Rydberg blockade on a 9-site fragment of the face-centred cubic lattice, at detuning Δ = 1

Among 9 atoms, the blockaded pairs are 1–3, 1–4, 1–5, 2–5, 2–6, 3–4, 3–7, 4–5, 4–7, 5–6, 5–7, 7–8, 7–9, 8–9. No such pair may be doubly excited. In units of half the Rabi frequency, H = −Σ σˣᵢ − Δk on the allowed configurations, where k counts excited atoms and Δ = 1. Bound the lowest energy E₀.

Bounds, including those on Hψ/ψ, ⟨k⟩ and the cliques' levels, are rounded outwards (lower ones down, upper ones up). Widths come from the printed bounds.

Keeping the blockade only inside the cliques {1,3,4}, {2,5,6}, {7,8,9} enlarges the space, which can only lower the energy. Each clique is then a superatom whose drive grows as √size, with lowest level −(1 + √(1 + 4×3))/2 > −2.303, so E₀ ≥ −3×2.303 = −6.909.

Off-diagonal elements are ≤ 0, so E₀ ≥ min Hψ/ψ for any ψ > 0 (Barta). The N(k) configurations with k excitations leave at most F(k) atoms free to be excited. Take ψ = 0.77ᵏ. Then Hψ/ψ (last column) is lowest for an excited set that leaves the most free:
k | N | such a set | its free atoms | F | −k/0.77 − k − 0.77F ≥
0 | 1 | {} | {1…9} | 9 | −6.93
1 | 9 | {2} | {1,3,4,7,8,9} | 6 | −6.92
2 | 22 | {1,2} | {7,8,9} | 3 | −6.91
3 | 16 | {1,2,7} | {} | 0 | −6.9
So this ψ gives E₀ ≥ −6.93. From above, ψ = 0.85ᵏ weights the rows by N×0.7225ᵏ ≈ 1, 6.50, 11.5, 6.03. The unrounded weights give ⟨k⟩ ≥ 1.901, so E₀ ≤ −(1 + 2/0.85)⟨k⟩ ≤ −6.37.

Now let ψ be any function of k. Barta gives E₀ ≥ −6.91 if every ratio r(k) = ψ(k+1)/ψ(k) has F(k)r(k) ≤ 6.91 − k − k/r(k−1). Rounding each down:
  r(0) = 6.91/9 → 0.7677
  r(1) = (6.91 − 1 − 1/0.7677)/6 → 0.7679
  r(2) = (6.91 − 2 − 2/0.7679)/3 → 0.7684
and finally 6.91 − 3 − 3/0.7684 ≈ 0.0058 ≥ 0. This is a tridiagonal eigenproblem with squared off-diagonals (k+1)F(k) = 9, 12, 9. Rayleigh's upper bound replaces F(k) by its mean (k+1)N(k+1)/N(k), giving 9, 2²×22/9 ≈ 9.78, 3²×16/22 ≈ 6.55.

Barta's and Rayleigh's bounds, each optimized separately, with parameters counted after symmetry and widths relative to the 3.516 that driving provably gains below −3:
  ψ(k), from the two tridiagonal eigenvalues (3 parameters): [−6.9084, −6.3885], 15%
  a factor per excited atom (4 parameters): [−6.9084, −6.4968], 12%
  × a function of k (6 parameters): [−6.7812, −6.4985], 8.0%
  × a factor per free atom (8 parameters): [−6.5791, −6.5153], 1.8%
  × second-neighbour pair factors (11 parameters): [−6.5503, −6.5155], 0.99%
  eigenvector (all 48 configurations): [−6.5161, −6.5160]

Elsewhere ψ(k) gives [−1.94, −1.86] at Δ = −4, [−5.20, −4.76] at Δ = 0, [−9.01, −8.46] at Δ = 2 and [−60.45, −60.32] at Δ = 20. For large Δ the ends approach −3Δ − 9/Δ and −3Δ − 6.55/Δ.